Exact dimer ground states of a spin-(3/2, 3/2, ½, ½) chain with two dimers per cell

Each cell n ∈ ℤ has spins aₙ, bₙ, cₙ and dₙ of lengths 3/2, 3/2, ½ and ½ (ħ = 1), in that order. With Tₙ = aₙ + bₙ and Uₙ = cₙ + dₙ,

H = D + λV, D = Σₙ [0.5 Tₙ² + 0.5 Uₙ²], V = Σₙ [cₙ·Tₙ + dₙ·Tₙ + cₙ₊₁·Uₙ].

Singlets on these dimers have energy 0. Bracket the range −λ₋ ≤ λ ≤ λ₊ in which no state is lower.

Bounds are rounded outwards (lower ones down, upper ones up). Percentages come from the printed bounds.

If C is a spin, or a sum of spins, outside a dimer of total spin T, and has length at most ℓ, then −r T²/2 ≤ C·T ≤ ℓ T²/2, with r = 1 for ℓ = ½ and ℓ + 1 otherwise, the triplet being the worst case. H ≥ 0 as long as each dimer's term in D pays for its terms in λV.

For λ > 0, the terms of V, grouped by dimer, obey (cₙ + dₙ)·Tₙ ≥ −2 Tₙ²/2 and cₙ₊₁·Uₙ ≥ −Uₙ²/2, so λ₊ ≥ 1/2.

Any state with ⟨λV⟩ < 0 wins once |λ| > ⟨D⟩/|⟨V⟩|. Trial states that gained little or nothing are left out. As a product state that repeats every cell, couple a₁ with b₁ to a singlet, so that ⟨a₁·b₁⟩ = −15/4; couple d₁ with c₂ to a singlet, so that ⟨d₁·c₂⟩ = −3/4. Per cell this has ⟨D⟩ = 3/4 and ⟨V⟩ = −3/4, so λ₊ ≤ 1. The best state of a finite run, with singlets elsewhere, gives λ₊ ≤ 0.8835 on a₁…d₂ (total spin 0). Sharing each term among its copies in a cluster, equally or optimally, gives these lower bounds on λ₊:

best cluster tried of each length | equal shares | optimized | short of 0.8835 by | time
c₁…d₂ | 0.7499 | 0.763 | 14% | 0.05 s
a₁…c₂ | 0.691 | 0.7999 | 9.5% | 0.2 s
a₁…d₂ | 0.697 | 0.814 | 7.9% | 0.8 s
c₁…c₃ | 0.5819 | 0.842 | 4.7% | 4 s

So 0.842 ≤ λ₊ ≤ 0.8835. The lower bound comes from the row c₁…c₃, and the upper from the finite run a₁…d₂, by separate certificates that are not printed.

For λ < 0, the terms of −V, grouped by dimer, obey −(cₙ + dₙ)·Tₙ ≥ −Tₙ²/2 and −cₙ₊₁·Uₙ ≥ −(1/2) Uₙ²/2, so λ₋ ≥ 1. H is also the sum of the translates of

0.5 T₂² + (1/3) U₁² + (1/6) U₂² + λ[c₂·T₂ + d₂·T₂ + c₂·U₁],

which on c₁…d₂ first turns negative at |λ| = 1.5352 for total spin 1, 4/3 for 2, 4/3 for 3 and 1.6000 for 4 (and no sooner for any other), so λ₋ ≥ 4/3.

As a product state that repeats every cell, point a₁, b₁, c₁, d₁ up. Per cell this has ⟨D⟩ = 7 and ⟨V⟩ = 7/2, so λ₋ ≤ 2. Finite runs give λ₋ ≤ 1.5218 on a₁…d₂ (total spin 2). Matrix-product states of bond dimension χ give λ₋ ≤ 2.0001/1.4999 ≤ 1.3335 (χ = 4). Optimally weighted clusters of up to 6 spins add nothing visible to 4/3. So 4/3 ≤ λ₋ ≤ 1.3335. The upper bound comes from the state with χ = 4, by a separate certificate that is not printed.